A sum of squares for free fermions on the complete bipartite graph of 2 + 4 sites

The c are fermion operators, and n = c†c. There are N particles. Enclose the lowest eigenvalue E₀ of
  (a) H = 2n₁ + 2n₂ − (3c†₁c₃ + 3c†₁c₄ + 3c†₁c₅ + 3c†₁c₆ + 3c†₂c₃ + 3c†₂c₄ + 3c†₂c₅ + 3c†₂c₆ + h.c.); N = 4
  (b) H = −(c†₁c₃ + c†₁c₄ + c†₁c₅ + c†₁c₆ + c†₂c₃ + c†₂c₄ + c†₂c₅ + c†₂c₆ + h.c.); N = 2

Bounds are rounded outwards (lower ones down, upper ones up). Unless stated otherwise, percentages come from the rounded numbers as printed.

(a) The aim is to write the energy as a constant plus squares A†A, whose means cannot be negative. H is unchanged by complex conjugation and the site permutations (3 4 5 6), (1 2) and (3 4). Average the ground state over the group that these generate, and write ≃ between operators that then have equal means. Then H ≃ 4n₁ − 48c†₁c₃. Take
  A₁ = 3c₁ + 3c₂ − 2c₃ − 2c₄ − 2c₅ − 2c₆
    A₁†A₁ = 9n₁ + 9n₂ + 4n₃ + 4n₄ + 4n₅ + 4n₆ + (9c†₁c₂ − 6c†₁c₃ − 6c†₁c₄ − 6c†₁c₅ − 6c†₁c₆ − 6c†₂c₃ − 6c†₂c₄ − 6c†₂c₅ − 6c†₂c₆ + 4c†₃c₄ + 4c†₃c₅ + 4c†₃c₆ + 4c†₄c₅ + 4c†₄c₆ + 4c†₅c₆ + h.c.) ≃ 18n₁ + 16n₃ + 18c†₁c₂ − 96c†₁c₃ + 48c†₃c₄
  A₂ = 3c†₁ + 3c†₂ + 6c†₄ + 4c†₆
    A₂†A₂ = 70 − 9n₁ − 9n₂ − 36n₄ − 16n₆ − (9c†₁c₂ + 18c†₁c₄ + 12c†₁c₆ + 18c†₂c₄ + 12c†₂c₆ + 24c†₄c₆ + h.c.) ≃ 70 − 18n₁ − 52n₃ − 18c†₁c₂ − 120c†₁c₃ − 48c†₃c₄
  (Σn − 4) ≃ −4 + 2n₁ + 4n₃, whose mean is 0
Let W = 2A₁†A₁ + 2A₂†A₂ + 18(Σn − 4), and compare it with the energy term by term:
operator | coefficient in W | in 9H
c†₁c₃ | 2·(−96) + 2·(−120) = −432 | −432
n₁ | 2·18 + 2·(−18) + 18·2 = 36 | 36
c†₁c₂ | 2·18 + 2·(−18) = 0 | 0
n₃ | 2·16 + 2·(−52) + 18·4 = 0 | 0
c†₃c₄ | 2·48 + 2·(−48) = 0 | 0
1 | 2·70 + 18·(−4) = 68 | 0
So 9H ≃ W − 68. As ⟨W⟩ ≥ 0, E₀ ≥ −68/9 ≥ −7.5556.

For an upper bound, take the state (unnormalized; a ket lists its sites' occupations, and its own creation operators stand in the order of those sites):
  |101110⟩ − |101101⟩ + |101011⟩ − |100111⟩ + |011110⟩ − |011101⟩ + |011011⟩ − |010111⟩ − 3|001111⟩ on sites 1, 2, 3, 4, 5 and 6, with ⟨c†₁c₃⟩ = ⟨c†₁c₄⟩ = ⟨c†₁c₅⟩ = ⟨c†₁c₆⟩ = ⟨c†₂c₃⟩ = ⟨c†₂c₄⟩ = ⟨c†₂c₅⟩ = ⟨c†₂c₆⟩ = 3/17, ⟨n₁⟩ = ⟨n₂⟩ = 4/17
This gives −48·(3/17) = −144/17 from the hopping and 4·(4/17) = 16/17 from the site terms. So ⟨H⟩ = −128/17 ≤ −7.5294.

Hence −7.5556 ≤ E₀ ≤ −7.5294, a gap of 0.31% of the energy that the trial state gains by hopping (8.471). Numerically (uncertified) E₀ ≈ −7.5440, so the upper bound has 56% of the slack. Of the unrounded lower bound's slack in the ground state, in shares rounded to add up, the squares in turn hold 56%, 44%.

(b) Average as before. Then H ≃ −16c†₁c₃. Take
  A₁ = 3c₁ + 3c₂ − 2c₃ − 2c₄ − 2c₅ − 2c₆
    A₁†A₁ = 9n₁ + 9n₂ + 4n₃ + 4n₄ + 4n₅ + 4n₆ + (9c†₁c₂ − 6c†₁c₃ − 6c†₁c₄ − 6c†₁c₅ − 6c†₁c₆ − 6c†₂c₃ − 6c†₂c₄ − 6c†₂c₅ − 6c†₂c₆ + 4c†₃c₄ + 4c†₃c₅ + 4c†₃c₆ + 4c†₄c₅ + 4c†₄c₆ + 4c†₅c₆ + h.c.) ≃ 18n₁ + 16n₃ + 18c†₁c₂ − 96c†₁c₃ + 48c†₃c₄
  A₂ = 3c†₁ + 3c†₂ + 2c†₃ + 2c†₄ + 2c†₅ + 2c†₆
    A₂†A₂ = 34 − 9n₁ − 9n₂ − 4n₃ − 4n₄ − 4n₅ − 4n₆ − (9c†₁c₂ + 6c†₁c₃ + 6c†₁c₄ + 6c†₁c₅ + 6c†₁c₆ + 6c†₂c₃ + 6c†₂c₄ + 6c†₂c₅ + 6c†₂c₆ + 4c†₃c₄ + 4c†₃c₅ + 4c†₃c₆ + 4c†₄c₅ + 4c†₄c₆ + 4c†₅c₆ + h.c.) ≃ 34 − 18n₁ − 16n₃ − 18c†₁c₂ − 96c†₁c₃ − 48c†₃c₄
Let W = A₁†A₁ + A₂†A₂:
operator | in W | in 12H
c†₁c₃ | −96 − 96 = −192 | −192
n₁ | 18 − 18 = 0 | 0
c†₁c₂ | 18 − 18 = 0 | 0
n₃ | 16 − 16 = 0 | 0
c†₃c₄ | 48 − 48 = 0 | 0
1 | 34 | 0
So 12H ≃ W − 34. Thus E₀ ≥ −17/6 ≥ −2.8334.

For an upper bound, take the product:
  3|100⟩ + 2|010⟩ + 2|001⟩ on sites 1, 3 and 5, with ⟨c†₁c₃⟩ = ⟨c†₁c₅⟩ = 6/17
  3|100⟩ + 2|010⟩ + 2|001⟩ on sites 2, 4 and 6, with ⟨c†₂c₄⟩ = ⟨c†₂c₆⟩ = 6/17
The blocks are created one after another. Between two of them, hopping has mean 0, and densities are independent. This gives −8·(6/17) = −48/17 from the hopping. So ⟨H⟩ = −48/17 ≤ −2.8235.

Hence −2.8334 ≤ E₀ ≤ −2.8235, a gap of 0.35% of the energy that the trial state gains by hopping (2.824). Numerically E₀ ≈ −2.82843, so the lower bound has 50% of the slack. The squares hold 50%, 50%.